The transverse-field Ising model on a triangulated polyhedron with 11 vertices, at Γ = 0.5

With Pauli matrices on 11 sites, H = C − Γ Σ Xᵢ and C = Σ J ZᵢZⱼ over 27 bonds:
J = 2 on 1–2, 3–4, 3–11, 4–5, 4–6, 5–8, 6–7, 7–11, 8–11, 9–10
J = 1 on 2–3, 2–6, 2–7, 2–11, 3–9, 4–9, 5–9, 8–9
J = −1 on 1–4, 1–6, 2–4, 5–6, 6–8, 7–8, 8–10, 9–11, 10–11
Bound the lowest energy E₀.

Bounds are rounded outwards (lower ones down, upper ones up), and the values g(b) are rounded down before they are summed. Errors come from the printed bounds.

C is least, −21, in 6 configurations, such as {2,4,7,8,10} down, which frustrates 1–4, 2–7, 3–9, 3–11, 5–9, 6–8, 10–11. So −21 − 11×0.5 = −26.5 ≤ E₀ ≤ −21. Give each site half of its bonds' energy, of size at most ½Σ|J|. Xᵢ anticommutes with that, so E₀ ≥ −2×√(0.5² + 2²) − 3×√(0.5² + 3²) − 2×√(0.5² + 3.5²) − 2×√(0.5² + 4²) − 2×√(0.5² + 4.5²) ≥ −37.436. That ignores frustration. Sharing out only 0.1C, and bounding the rest by C's minimum, E₀ ≥ −0.9×21 − 2×√(0.5² + 0.2²) − 3×√(0.5² + 0.3²) − 2×√(0.5² + 0.35²) − 2×√(0.5² + 0.4²) − 2×√(0.5² + 0.45²) ≥ −25.573.

No off-diagonal element is positive, so E₀ ≥ min Hψ/ψ over configurations, for any ψ > 0 (Barta). Take ψ = r^(C/2) with r = 0.68. If flipping site i raises C by 2bᵢ, then Hψ/ψ = Σ g(bᵢ) with g(b) = −b/2 − 0.5×0.68ᵇ, which is at least −4.516 at b = 9, −4.023 at 8, −3.534 at 7, −3.05 at 6, −2.573 at 5, −2.107 at 4, −1.658 at 3, −1.232 at 2, −0.84 at 1, −0.5 at 0, −0.236 at −1, −0.082 at −2, −0.091 at −3, −0.339 at −4, −0.939 at −5, −2.058 at −6, −3.938 at −7, −6.938 at −8, −11.584 at −9. The worst configuration at 9 of the 21 values of C:
C | configurations | down spins of the worst | Hψ/ψ
−21 | 6 | {2,4,7,8,10} | g(7) + 2g(6) + g(5) + 2g(4) + 2g(3) + 2g(2) + g(0) ≥ −22.701
−19 | 4 | {2,4,7,8,9} | 2g(6) + 2g(5) + g(4) + g(3) + 4g(2) + g(1) ≥ −20.779
−17 | 16 | {2,4,7,8} | g(7) + g(6) + 2g(5) + 3g(4) + g(2) + g(0) + g(−1) + g(−2) ≥ −20.101
−7 | 144 | {1,5,6,9} | g(6) + 2g(4) + 2g(3) + 2g(2) + g(1) + g(0) + g(−4) + g(−7) ≥ −18.661
−1 | 230 | {1,3,6,7,10} | g(6) + g(5) + g(2) + 3g(1) + 3g(0) + g(−6) + g(−8) ≥ −19.871
1 | 208 | {1,2,7,8,10} | g(6) + g(4) + g(3) + g(2) + g(1) + 2g(0) + g(−1) + 2g(−4) + g(−9) ≥ −22.385
7 | 120 | {2,4,6,7,10} | 2g(3) + g(1) + 3g(0) + g(−1) + 2g(−2) + 2g(−8) ≥ −19.932
11 | 70 | {4,9,10} | g(3) + 2g(2) + g(0) + g(−1) + 2g(−2) + 2g(−4) + g(−7) + g(−9) ≥ −21.222
19 | 12 | {1,10} | 2g(0) + 2g(−1) + 4g(−4) + g(−6) + 2g(−7) ≥ −12.762
The other 12 values of C give at least −20.458, so Barta's bound is E₀ ≥ −22.701.

The eigenvector certifies −21.85657 ≤ E₀ ≤ −21.85656. It has mean X ≈ 0.22, and weight ≈ 0.94 on the 6 minima of C. Optimized Barta and Rayleigh bounds, with sizes counted after symmetry, and errors from that upper end relative to the 0.85656 that it gains below −21:
  log ψ ∝ C (1 parameter): −22.689 (97.2%) and −21.427 (50%)
  a weight per bond (14 parameters, 0.2 s): −21.901 (5.2%) and −21.821 (4.2%)
  + ZᵢZⱼ at distance 2 (29 parameters, 0.3 s): −21.870 (1.6%) and −21.8490 (0.88%)
  + all ZᵢZⱼ (30 parameters, 0.1 s): −21.870 (1.6%) and −21.8491 (0.87%)
  + any function of each bᵢ (55 parameters, 2 s): −21.8583 (0.20%) and −21.85603 (0.062%)
Minimizing ⟨H⟩ subject only to ⟨O†O⟩ ≥ 0 needs no enumeration. It gives −23.470 (188%; 96 moments) with O spanned by 1 and single Paulis, −22.150 (34%; 324 moments, 0.1 s) with bond ZZ too and −21.85707 (0.060%; 2794 moments, 10 s) with all bond strings.

The two simple lower bounds at other fields, each retuned, with wC shared out among the sites and the rest bounded by C's minimum:
Γ | w | anticommutation ≥ | r | Barta ≥ | E₀ ≤
0.25 | 0.05 | −23.29 | 0.622 | −21.70 | −21.33
1 | 0.2 | −30.15 | 0.745 | −25.26 | −23.44
3 | 0.6 | −48.44 | 0.8625 | −40.61 | −37.73
10 | 1 | −116.38 | 0.9517 | −112.52 | −111.41